Lattice gas on the trillium lattice, with V₁, V₃ and V₄

The infinite trillium lattice has sites (2,1,−1), (0,0,0), (−1,2,1), (1,−1,2), repeated with periods (4,0,0), (0,4,0) and (0,0,4), with metric R² = x² + y² + z². Each site has an occupation n = 0 or 1, and H = Σ V nᵢnⱼ, counting each pair once, with couplings labelled by symmetry class.

class | R² | example | pairs per site
1 | 6 | (2,1,−1) to (0,0,0) | 3
3 | 16 | (0,0,0) to (4,0,0) | 3
4 | 22 | (0,0,0) to (−3,3,2) | 3

Bound the least energy per site E₀ at each density θ from 0 to 1/2, for (V₁, V₃, V₄) = (3, −1, −1), (8, −2, 1) and (12, −3, 7).

With spatial averages θ = ⟨n⟩ and P = ⟨nᵢnⱼ⟩, the energy per site is E = 3V₁P₁ + 3V₃P₃ + 3V₄P₄. An inequality that holds in every state of a small cluster can be averaged over all the cluster's symmetry images. That makes it a linear constraint on these moments in any configuration, periodic or not. Below, a, b, c, … are the values on a cluster's sites, in order, and brackets give the classes of their pairs. Coexisting domains of two structures attain the chord between their points (θ, E). Kanamori's method proves a chord to be E₀ by writing E minus the chord as a sum of nonnegative terms.

For (3, −1, −1), E = 9P₁ − 3P₃ − 3P₄. A search of periodic cells suggests these structures, with moments (θ, P₁, P₃, P₄):
I: the empty lattice; (0, 0, 0, 0); E = 0
II: particles only where z ≡ 0 mod 3 (12-site cell, space group P4₁2₁2); (1/3, 0, 2/9, 2/9); E = −4/3
III: vacancies only where z ≡ 0 mod 3 (12-site cell, space group P4₁2₁2); (2/3, 1/3, 5/9, 5/9); E = −1/3

On the tetrahedron a (1,−1,2), b (1,3,2), c (4,0,0), d (0,0,0) [da in class 1; ab, cd in 3; bc in 4], one of a = b, b = c, c = d, d ≠ a must fail. Their failure rates obey 2(2θ − 2P₃) + (2θ − 2P₄) + (1 − 2θ + 2P₁) ≥ 1, or L₁ = 2θ + P₁ − 2P₃ − P₄ ≥ 0.
On the tetrahedron a (0,0,0), b (4,0,0), c (1,3,2), d (−2,1,−1) [da in 1; ab in 3; bc, cd in 4], one of a = b, b = c, c = d, d ≠ a must fail. Their failure rates obey (2θ − 2P₃) + 2(2θ − 2P₄) + (1 − 2θ + 2P₁) ≥ 1, or L₂ = 2θ + P₁ − P₃ − 2P₄ ≥ 0.
Chord I–II is exact, as E + 4θ = L₁ + L₂ + 7P₁ ≥ 0.
On (−2,1,−1), (0,0,0), (−1,2,1) [all pairs in class 1], the integer N = a+b+c has ⟨N⟩ = 3θ and ⟨N²⟩ = 3θ + 6P₁, so (N−1)(N−2) ≥ 0 gives L₃ = 1 − 3θ + 3P₁ ≥ 0.
Chord II–III is exact, as E − (3θ − 7/3) = L₁ + L₂ + (7/3)L₃ ≥ 0.

So at chemical potential μ the ground state has θ = 1/3 for −4 < μ < 3. A linear program at fixed θ also bounds E₀, starting from the range that the one-site moment leaves each term alone (Fréchet's inequalities). The table gives its bound at the θ of II as larger clusters are admitted, and the gap there, relative to the 5/3 by which II beats a random arrangement with the same θ, which has E = 1/3.

θ | 1/3 | gap
each term alone (Fréchet) | −2 | 40%
plus L on ≤ 3 sites | −2 | 40%
plus L on ≤ 4 sites | −4/3 | 0

For (8, −2, 1), E = 24P₁ − 6P₃ + 3P₄. The candidates are:
I: θ = 0, E = 0
IV: particles only where x ≡ 3 mod 4 (4-site cell, space group R32); (1/4, 0, 1/4, 0); E = −3/2
II: θ = 1/3, E = −2/3
V: particles only where z ≡ 0 mod 2 (4-site cell, space group C222₁); (1/2, 1/6, 1/2, 1/6); E = 3/2

Chord I–IV is exact, as E + 6θ = 3L₁ + 21P₁ + 6P₄ ≥ 0.
On a (1,−1,−2), b (2,1,−1), c (0,0,0), d (4,0,0), e (3,2,1), add these lines, whose means follow the arrows:
  −2(a + b + e) → −6θ
  2(ab + ac + be + de) + bc + bd → 10P₁
  −2cd → −2P₃
  2ae → 2P₄
Over 2⁵ states the least sum is −2, so L₄ = 1 − 3θ + 5P₁ − P₃ + P₄ ≥ 0.
Chord IV–II is exact, as E − (10θ − 4) = L₁ + 4L₄ + 3P₁ ≥ 0.
Chord II–V is exact, as E − (13θ − 5) = L₁ + L₃ + 4L₄ ≥ 0.
So θ = 1/4 for −6 < μ < 10 and θ = 1/3 for 10 < μ < 13. At θ = 1/2 the linear program's bound, with Fréchet's inequalities always kept, drops from 3/2 to 13/10 without L₃ and 1 without L₄. No other single L matters there.

For (12, −3, 7), E = 36P₁ − 9P₃ + 21P₄. The candidates are:
I: θ = 0, E = 0
IV: θ = 1/4, E = −9/4
VI: particles only where z ≡ 0, 1 mod 5 (20-site cell, space group P4₃2₁2); (2/5, 2/15, 1/3, 0); E = 9/5
V: θ = 1/2, E = 5

Chord I–IV is exact, as E + 9θ = (9/2)L₁ + (63/2)P₁ + (51/2)P₄ ≥ 0.
On (1,3,−2), (0,0,0), (4,0,0) [ab in a further class 2, with R² = 14; bc in 3; ac in 4], (a−b+c)(a−b+c−1) ≥ 0 gives θ − P₃ + P₄ − P₂ ≥ 0. On the tetrahedron a (−2,1,−1), b (0,0,0), c (−1,2,1), d (1,−1,2) [ab, ac, bc, bd in 1; cd in 2; ad in 4], N = a+b+c+d has ⟨N⟩ = 4θ and ⟨N²⟩ = 4θ + 8P₁ + 2P₄ + 2P₂, so (N−1)(N−2) ≥ 0 gives 1 − 4θ + 4P₁ + P₄ + P₂ ≥ 0. Adding these two cancels P₂ and leaves L₅ = 1 − 3θ + 4P₁ − P₃ + 2P₄ ≥ 0.
Chord IV–VI is exact, as E − (27θ − 9) = 9L₅ + 3P₄ ≥ 0.
On the tetrahedron a (1,3,−2), b (0,4,0), c (0,0,0), d (4,0,0) [ab in 1; bc, cd in 3; da in 4], one of a = b, b = c, c = d, d ≠ a must fail. Their failure rates obey (2θ − 2P₁) + 2(2θ − 2P₃) + (1 − 2θ + 2P₄) ≥ 1, or L₆ = 2θ − P₁ − 2P₃ + P₄ ≥ 0.
On a cluster of 10 sites, optimized weights (not listed), checked on all 2¹⁰ states, give L₇ = 11 − 34θ + 32P₁ − 5P₃ + 19P₄ ≥ 0.
Chord VI–V is exact, as E − (32θ − 11) = (22/5)L₅ + (4/5)L₆ + (3/5)L₇ ≥ 0.
So θ = 1/4 for −9 < μ < 27 and θ = 2/5 for 27 < μ < 32. At θ = 1/2 the linear program's bound drops from 5 to 9/2 without L₇. No other single L matters there.

The searches whose results were kept took 0.5 s, with candidate clusters and inequalities already listed.